Bazley against Temple for masses 2, 1 and 50 and charges −1/2, −1 and 3

In the 3D continuum (ħ = 1), three particles with masses 2, 1 and 50 and charges −1/2, −1 and 3 have
H = p₁²/4 + p₂²/2 + p₃²/100 + 1/(2r₁₂) − 3/(2r₁₃) − 3/r₂₃.
E is the bottom of the spectrum at zero total momentum.

Final and intermediate bounds are rounded outwards (lower ones down, upper ones up), with the masses around a fixed centre rounded up. Gaps come from the printed bounds.

1. Bazley's projection. Dropping p₃²/100 leaves the masses 2 and 1 around a fixed centre. Without 1/(2r₁₂) the ground state is exp(−3r₁₃ − 3r₂₃), at −9/4 − 9/2 = −27/4, and the next level is 27/16 higher. That alone gives E ≥ −6.75. The bare ground state has ⟨r₁₂⟩ = 35/(16·3) = 35/48, so by Cauchy–Schwarz 1/(2r₁₂) is at least (1/2)/(35/48) times its projector. That lifts this one state and leaves the next level where it is.
E ≥ −27/4 + min((1/2)/(35/48), 27/16) = −849/140 ≥ −6.0643. It also shows that H's second level is at least −5.0625.

2. Unscreened exponents. For ψ = exp(−2.88r₁₃ − 2.94r₂₃),
Hψ/ψ = −6.56478 − 0.0024/r₁₃ − 0.0012/r₂₃ + 1/(2r₁₂) − 0.169344·cos θ, with θ the angle at 3.
1/r₁₃ has mean and standard deviation 2.88, and 1/r₂₃ has 2.94; cos θ has mean 0 and variance 1/3. These are independent. Particle 2's cloud has the potential 1/r − (2.94 + 1/r)e^(−5.88r), and ⟨1/r₁₂²⟩ = ∫k dk/((1 + k²/33.1776)(1 + k²/34.5744))².
⟨1/r₁₂⟩ = 2.88·2.94·(2.88² + 3·2.88·2.94 + 2.94²)/5.82³ ≈ 1.81852
⟨1/r₁₂²⟩ = 2·8.4672²·16.938/0.3492² − 8·8.4672⁴·ln(2.94/2.88)/0.3492³ ≈ 5.64408, so Var(1/r₁₂) ≈ 2.3371
⟨1/(r₁₂r₁₃)⟩ = 2.88²·2.94·8.76/5.82² ≈ 6.30653, so their covariance is about 1.0692
⟨1/(r₁₂r₂₃)⟩ = 2.94²·2.88·8.7/5.82² ≈ 6.39382, so their covariance is about 1.0474
⟨cos θ/r₁₂⟩ = 8.4672²/5.82³ ≈ 0.36367
H's mean is −6.56478 − 0.0024·2.88 − 0.0012·2.94 + (1/2)·1.81852, between −5.6660 and −5.6659, so E ≤ −5.6659. Its variance, about (0.0024·2.88)² + (0.0012·2.94)² + 0.169344²/3 + (1/4)·2.3371 − 0.0024·1.0692 − 0.0012·1.0474 − 0.169344·0.36367, is at most 0.5285.
Temple's inequality, mean − variance/(second level − mean), gives E ≥ −5.6660 − 0.5285/(5.6659 − 5.0625) ≥ −6.5419.

3. Screened exponents. For ψ = exp(−2.5r₁₃ − 2.8r₂₃),
Hψ/ψ = −5.6234 − 0.2/r₁₃ − 0.144/r₂₃ + 1/(2r₁₂) − 0.14·cos θ.
1/r₁₃ has mean and standard deviation 2.5, and 1/r₂₃ has 2.8.
⟨1/r₁₂⟩ = 2.5·2.8·(2.5² + 3·2.5·2.8 + 2.8²)/5.3³ ≈ 1.649885
⟨1/r₁₂²⟩ = 2·7²·14.09/1.59² − 8·7⁴·ln(2.8/2.5)/1.59³ ≈ 4.648733, so Var(1/r₁₂) ≈ 1.9266
⟨1/(r₁₂r₁₃)⟩ = 2.5²·2.8·8.1/5.3² ≈ 5.046280, so their covariance is about 0.92157
⟨1/(r₁₂r₂₃)⟩ = 2.8²·2.5·7.8/5.3² ≈ 5.442506, so their covariance is about 0.82283
⟨cos θ/r₁₂⟩ = 7²/5.3³ ≈ 0.32913
H's mean is −5.6234 − 0.2·2.5 − 0.144·2.8 + (1/2)·1.649885, between −5.7017 and −5.7016, so E ≤ −5.7016. Its variance, about (0.2·2.5)² + (0.144·2.8)² + 0.14²/3 + (1/4)·1.9266 − 0.2·0.92157 − 0.144·0.82283 − 0.14·0.32913, is at most 0.5519.
Temple's inequality gives E ≥ −5.7017 − 0.5519/(5.7016 − 5.0625) ≥ −6.5653.

4. Retuned exponents, aimed at Temple's bound. For ψ = exp(−2.7r₁₃ − 2.88r₂₃),
Hψ/ψ = −6.125544 − 0.096/r₁₃ − 0.0624/r₂₃ + 1/(2r₁₂) − 0.15552·cos θ.
1/r₁₃ has mean and standard deviation 2.7, and 1/r₂₃ has 2.88.
⟨1/r₁₂⟩ = 2.7·2.88·(2.7² + 3·2.7·2.88 + 2.88²)/5.58³ ≈ 1.741573
⟨1/r₁₂²⟩ = 2·7.776²·15.5844/1.0044² − 8·7.776⁴·ln(2.88/2.7)/1.0044³ ≈ 5.177528, so Var(1/r₁₂) ≈ 2.1445
⟨1/(r₁₂r₁₃)⟩ = 2.7²·2.88·8.46/5.58² ≈ 5.704558, so their covariance is about 1.0023
⟨1/(r₁₂r₂₃)⟩ = 2.88²·2.7·8.28/5.58² ≈ 5.955396, so their covariance is about 0.93967
⟨cos θ/r₁₂⟩ = 7.776²/5.58³ ≈ 0.34802
H's mean is −6.125544 − 0.096·2.7 − 0.0624·2.88 + (1/2)·1.741573, between −5.6937 and −5.6936, so E ≤ −5.6936. Its variance, about (0.096·2.7)² + (0.0624·2.88)² + 0.15552²/3 + (1/4)·2.1445 − 0.096·1.0023 − 0.0624·0.93967 − 0.15552·0.34802, is at most 0.4347.
Temple's inequality gives E ≥ −5.6937 − 0.4347/(5.6936 − 5.0625) ≥ −6.3825.

Result: −6.0643 ≤ E ≤ −5.7016. Relative to the trial state's total binding, 5.7016, the gaps are 18.4% (no repulsion), 6.4% (Bazley), 14.7% (Temple, unscreened exponents), 15.1% (Temple, screened exponents) and 11.9% (Temple, retuned exponents). A large basis gives −5.7184 (uncertified), 0.3459 above the lower bound and 0.0168 below the upper. By Eckart's inequality, the ground state's weight in exp(−2.5r₁₃ − 2.8r₂₃) is at least (5.7016 − 5.0625)/(6.0643 − 5.0625) ≥ 0.63.

Second case. Three particles with masses 2, 1 and 50 and charges −3/4, −1 and 3 have
H = p₁²/4 + p₂²/2 + p₃²/100 + 3/(4r₁₂) − 9/(4r₁₃) − 3/r₂₃.

1. Bazley's projection. Since p₃² = (p₁ + p₂)² = p₁²/3 − p₂²/2 + (3/2)((2/3)p₁ + p₂)², the kinetic energy is at least that of masses 1.98 and 1.02 around a fixed centre. Without 3/(4r₁₂) the ground state is exp(−4.455r₁₃ − 3.06r₂₃), at −5.011875 − 4.59 = −9.601875, and the next level is 3.4425 higher. That alone gives E ≥ −9.602. The bare ground state has ⟨r₁₂⟩ = 3/8.91 + 3/6.12 − (3·4.455² + 7·4.455·3.06 + 3·3.06²)/(2·7.515³) ≤ 0.6113, so by Cauchy–Schwarz 3/(4r₁₂) is at least (3/4)/0.6113 times its projector.
E ≥ −9.601875 + min((3/4)/0.6113, 3.4425) ≥ −8.375. It also shows that H's second level is at least −6.160.

2. Unscreened exponents. For ψ = exp(−4.33r₁₃ − 2.94r₂₃),
Hψ/ψ = −9.28295 + 0.0016/r₁₃ − 0.0012/r₂₃ + 3/(4r₁₂) − 0.254604·cos θ, with θ the angle at 3.
1/r₁₃ has mean and standard deviation 4.33, and 1/r₂₃ has 2.94; cos θ has mean 0 and variance 1/3. These are independent. Particle 2's cloud has the potential 1/r − (2.94 + 1/r)e^(−5.88r), and ⟨1/r₁₂²⟩ = ∫k dk/((1 + k²/74.9956)(1 + k²/34.5744))².
⟨1/r₁₂⟩ = 4.33·2.94·(4.33² + 3·4.33·2.94 + 2.94²)/7.27³ ≈ 2.17282
⟨1/r₁₂²⟩ = 2·12.7302²·27.3925/10.1053² − 8·12.7302⁴·ln(4.33/2.94)/10.1053³ ≈ 8.11646, so Var(1/r₁₂) ≈ 3.3953
⟨1/(r₁₂r₁₃)⟩ = 4.33²·2.94·10.21/7.27² ≈ 10.6483, so their covariance is about 1.2400
⟨1/(r₁₂r₂₃)⟩ = 2.94²·4.33·11.6/7.27² ≈ 8.21432, so their covariance is about 1.8262
⟨cos θ/r₁₂⟩ = 12.7302²/7.27³ ≈ 0.42176
H's mean is −9.28295 + 0.0016·4.33 − 0.0012·2.94 + (3/4)·2.17282, between −7.650 and −7.649, so E ≤ −7.649. Its variance, about (0.0016·4.33)² + (0.0012·2.94)² + 0.254604²/3 + (9/16)·3.3953 + 0.0024·1.2400 − 0.0018·1.8262 − 0.381906·0.42176, is at most 1.771.
Temple's inequality, mean − variance/(second level − mean), gives E ≥ −7.650 − 1.771/(7.649 − 6.160) ≥ −8.840.

3. Screened exponents. For ψ = exp(−4.1r₁₃ − 2.6r₂₃),
Hψ/ψ = −7.8182 − 0.118/r₁₃ − 0.348/r₂₃ + 3/(4r₁₂) − 0.2132·cos θ.
1/r₁₃ has mean and standard deviation 4.1, and 1/r₂₃ has 2.6.
⟨1/r₁₂⟩ = 4.1·2.6·(4.1² + 3·4.1·2.6 + 2.6²)/6.7³ ≈ 1.96887
⟨1/r₁₂²⟩ = 2·10.66²·23.57/10.05² − 8·10.66⁴·ln(4.1/2.6)/10.05³ ≈ 6.68230, so Var(1/r₁₂) ≈ 2.8059
⟨1/(r₁₂r₁₃)⟩ = 4.1²·2.6·9.3/6.7² ≈ 9.05471, so their covariance is about 0.98234
⟨1/(r₁₂r₂₃)⟩ = 2.6²·4.1·10.8/6.7² ≈ 6.66814, so their covariance is about 1.5491
⟨cos θ/r₁₂⟩ = 10.66²/6.7³ ≈ 0.37782
H's mean is −7.8182 − 0.118·4.1 − 0.348·2.6 + (3/4)·1.96887, between −7.731 and −7.730, so E ≤ −7.730. Its variance, about (0.118·4.1)² + (0.348·2.6)² + 0.2132²/3 + (9/16)·2.8059 − 0.177·0.98234 − 0.522·1.5491 − 0.3198·0.37782, is at most 1.543.
Temple's inequality gives E ≥ −7.731 − 1.543/(7.730 − 6.160) ≥ −8.714.

4. Retuned exponents, aimed at Temple's bound. For ψ = exp(−4.23r₁₃ − 2.74r₂₃),
Hψ/ψ = −8.48103 − 0.0504/r₁₃ − 0.2052/r₂₃ + 3/(4r₁₂) − 0.231804·cos θ.
1/r₁₃ has mean and standard deviation 4.23, and 1/r₂₃ has 2.74.
⟨1/r₁₂⟩ = 4.23·2.74·(4.23² + 3·4.23·2.74 + 2.74²)/6.97³ ≈ 2.05959
⟨1/r₁₂²⟩ = 2·11.5902²·25.4005/10.3853² − 8·11.5902⁴·ln(4.23/2.74)/10.3853³ ≈ 7.30585, so Var(1/r₁₂) ≈ 3.0639
⟨1/(r₁₂r₁₃)⟩ = 4.23²·2.74·9.71/6.97² ≈ 9.79907, so their covariance is about 1.0870
⟨1/(r₁₂r₂₃)⟩ = 2.74²·4.23·11.2/6.97² ≈ 7.32140, so their covariance is about 1.6781
⟨cos θ/r₁₂⟩ = 11.5902²/6.97³ ≈ 0.39672
H's mean is −8.48103 − 0.0504·4.23 − 0.2052·2.74 + (3/4)·2.05959, between −7.712 and −7.711, so E ≤ −7.711. Its variance, about (0.0504·4.23)² + (0.2052·2.74)² + 0.231804²/3 + (9/16)·3.0639 − 0.0756·1.0870 − 0.3078·1.6781 − 0.347706·0.39672, is at most 1.367.
Temple's inequality gives E ≥ −7.712 − 1.367/(7.711 − 6.160) ≥ −8.594.

Result: −8.375 ≤ E ≤ −7.730. Relative to the trial state's total binding, 7.730, the gaps are 24.2% (no repulsion), 8.3% (Bazley), 14.4% (Temple, unscreened exponents), 12.7% (Temple, screened exponents) and 11.2% (Temple, retuned exponents). A large basis gives −7.762 (uncertified). By Eckart's inequality, the ground state's weight in exp(−4.1r₁₃ − 2.6r₂₃) is at least (7.730 − 6.160)/(8.375 − 6.160) ≥ 0.70.